A two-dimensional exciton with Rashba coupling in both bands

In effective atomic units, H = ½p² + 1.5(σ_xp_y − σ_yp_x) − 0.4(τ_xp_y − τ_yp_x) − 1/r describes the relative motion at zero total momentum, with Pauli matrices σ and τ for the two carriers and no exchange. Enclose E, the lowest level with J_z = L_z + (σ_z + τ_z)/2 = 0 and odd parity under x → −x combined with σ_xτ_x, in the 2D continuum.

Bounds are rounded outwards (lower ones down, upper ones up), and each ε up to which W ≥ 0 is proved is rounded down. Gaps and percentages come from the printed numbers.

The mirror parity makes the two helicities opposite, so the couplings subtract. Without the attraction, H₀ has in this sector the lowest band ½p² − √((1.9p_y)² + (1.9p_x)²). Its minimum is at |p| = 1.9, where the energy is E₀ = −1.9²/2 = −1.805. Below, a label (m, spin) stands for its normalized projection on the mirror sector, so that m = 0 with ↑↓ has the spinor (|↑↓⟩ − |↓↑⟩)/√2.

Absorbing the coupling into a matrix gauge field costs at most (3.61 + 3.61)/2, so the diamagnetic inequality gives E ≥ −2 − 3.61 = −5.61. Giving 0.255p² to the attraction puts its lowest level in this sector, n = 1/2, at −2/0.51. Then the band of H₀ − 0.255p² starts at −1.9²/0.98 = −361/98. Together, E ≥ −7.606. From above, the trial function e^(−λr) with n, m, spin = 1/2, 0, ↑↓ has ⟨H⟩ = 0.5λ² − 2λ, and λ = 2 gives E ≤ −2.

To prove E ≥ ε, show that H − ε has no negative eigenvalue. For a share t of the kinetic energy, write H − ε = [t(p² + λ²)/2 − 1/r] + W. The bracket is diagonal in the Sturmians, which are Coulomb functions with the common exponent λ and ⟨1/r⟩ = 1. Its entries are tλn − 1, with n = radial nodes + |m| + ½, so only the first few are negative. If W ≥ 0, then W ≥ WP(PWP)⁻¹PW for any projector P (Aronszajn), and with P on a few Sturmians that leaves a finite matrix. For one function φ, with w = ⟨s, Wφ⟩ on each Sturmian s, the determinant changes sign, so that one negative eigenvalue is lifted, if ⟨φ, Wφ⟩ + Σw²/(tλn − 1) < 0. Sturmians left out of a table have w = 0.

Take t = 0.38, λ = 3.5 and ε = −5.32. Then the band of H₀ − 0.19p² starts at −1.9²/1.24 = −361/124. That is at least ε + tλ²/2 = −2.9925, so W ≥ 0. For the single Sturmian φ with n, m, spin = 1/2, 0, ↑↓,
  Wφ = [1.085/r − 0.805 + 1.5(σ_xp_y − σ_yp_x) − 0.4(τ_xp_y − τ_yp_x)]φ.
The table has each operator's element between s and φ at λ = 1. By scaling, w is their sum with the weights −0.805/3.5 = −0.23, 1.5 and −0.4, plus 1.085 for s = φ.
s (n, m, spin) | overlap | σ_xp_y − σ_yp_x | τ_xp_y − τ_yp_x | w | tλn − 1 | w²/(tλn − 1)
1/2, 0, ↑↓ | 1/2 | 0 | 0 | 0.97000 | −0.335 | −2.8087
3/2, 0, ↑↓ | −1/2 | 0 | 0 | 0.11500 | 0.995 | 0.013291
3/2, 1, ↓↓ | 0 | √2/2 | −√2/2 | 1.3435 | 0.995 | 1.8141
The last column and ⟨φ, Wφ⟩ = 0.97000 add up to −0.011 < 0. That lifts the bracket's only negative entry, so E ≥ −5.32.

A mixture φ = Σ c·s does better, at t = 0.46, λ = 2.5 and ε = −4.81. Then the band of H₀ − 0.23p² starts at −1.9²/1.08 = −361/108. That covers ε + tλ²/2 = −3.3725. With ⟨X⟩ for ⟨s, Xφ⟩ at λ = 2.5,
  w = ⟨s, Wφ⟩ = 1.35·n·c + 1.685⟨1⟩ + 1.5⟨σ_xp_y − σ_yp_x⟩ − 0.4⟨τ_xp_y − τ_yp_x⟩.
s (n, m, spin) | c | ⟨1⟩ | ⟨σ_xp_y − σ_yp_x⟩ | ⟨τ_xp_y − τ_yp_x⟩ | w | tλn − 1 | w²/(tλn − 1)
1/2, 0, ↑↓ | 20 | 3.6000 | −4.9497 | 4.9497 | 10.162 | −0.425 | −242.98
3/2, 0, ↑↓ | 2 | −2.40000 | −1.22474 | 1.22474 | −2.3210 | 0.725 | 7.4304
3/2, 1, ↓↓ | −7 | −3.85359 | 14.8492 | −14.8492 | 7.5452 | 0.725 | 78.524
5/2, 0, ↑↓ | −1 | −1.80000 | 4.94975 | −4.94975 | 2.9965 | 1.875 | 4.7888
5/2, 1, ↓↓ | −1 | 1.4249 | 2.4495 | −2.4495 | 3.6800 | 1.875 | 7.2226
7/2, 0, ↑↓ | 0 | 0.600000 | 1.22474 | −1.22474 | 3.3380 | 3.025 | 3.6834
7/2, 1, ↓↓ | 0 | 0.56569 | −1.7321 | 1.7321 | −2.3378 | 3.025 | 1.8067
Here Σ cw = 139.1 and the last column sums to −139.5. Their total is negative, so E ≥ −4.81.

Now P takes all Sturmians with n ≤ N. The upper bound is Rayleigh–Ritz's in the same shells, with its own λ, and both are checked in interval arithmetic.
N | functions | λ | t | lower | upper | gap/binding | seconds, given λ
1/2 | 1 | 3.5 | 0.38 | −5.31 | −2.0 | 1.1 | 0.007
3/2 | 3 | 3 | 0.406 | −4.869 | −4.56 | 0.10 | 0.009
5/2 | 5 | 3 | 0.398 | −4.792 | −4.737 | 0.019 | 0.009
9/2 | 9 | 3 | 0.396 | −4.77773 | −4.77667 | 3.6e-4 | 0.009
13/2 | 13 | 3 | 0.396 | −4.7774485 | −4.777429 | 6.6e-6 | 0.009
19/2 | 19 | 3 | 0.39 | −4.777443518 | −4.777443475 | 1.4e-8 | 0.008
The binding energy obeys 2.972443475 ≤ E₀ − E ≤ 2.972443518, and relative gaps use its lower end. The earlier lower bounds fall short of the best upper one by 28% (diamagnetic inequality), 95.2% (shared kinetic energy), 18% (one-function projection) and 1.1% (mixture).

Perturbation theory from −2 adds −3.61 (|m| = 1) at second order. Its total, −5.610, is below the best lower bound by 28% of the binding energy.

At N = 9/2 and λ = 3, a small t leaves more Sturmians with tλn < 1, and a large t makes W ≥ 0 fail sooner:
t | 1/(tλ) | W ≥ 0 is proved up to ε = | lower
0.04 | 8.33 | −2.061 | none found
0.1 | 3.33 | −2.456 | −4.790
0.2 | 1.67 | −3.157 | −4.7800
0.396 | 0.842 | −4.771 | −4.77773
0.69 | 0.483 | −8.928 | −8.93

The best Ritz function's moments (uncertified), with the first trial's in brackets, are ⟨1/r⟩ ≈ 4.68 (4.00), ⟨r⟩ ≈ 0.405 (0.500), ⟨σ_xp_y − σ_yp_x⟩ ≈ −2.57 (0), ⟨τ_xp_y − τ_yp_x⟩ ≈ 2.57 (0) and ⟨σ·τ⟩ ≈ −1.70 (−3.00). The weights of abs(m) = 0 and 1 are 0.6756 and 0.3244.

Other levels, bounded the same way:
sector | level | lower | upper | level − E ≥ | ≤
J_z = 0, even mirror parity | 1 | −3.0501 | −3.0500 | 1.7273 | 1.7275
J_z = 1 | 1 | −4.1949 | −4.1948 | 0.5825 | 0.5827
J_z = 2 | 1 | −2.5528 | −2.5527 | 2.2246 | 2.2248

The sector's lowest level of H + g(σ_xp_y − σ_yp_x) is concave in g, and its slope is the mean ⟨σ_xp_y − σ_yp_x⟩. So the chords between lower bounds at ±g and E ≤ −4.777443475 enclose that mean.
g | lower at g | lower at −g | mean ≥ | ≤
0.4 | −5.882476135 | −3.830503313 | −2.77 | −2.36
0.04 | −4.880916917 | −4.675547423 | −2.587 | −2.547
0.005 | −4.790291537 | −4.764620144 | −2.5697 | −2.5646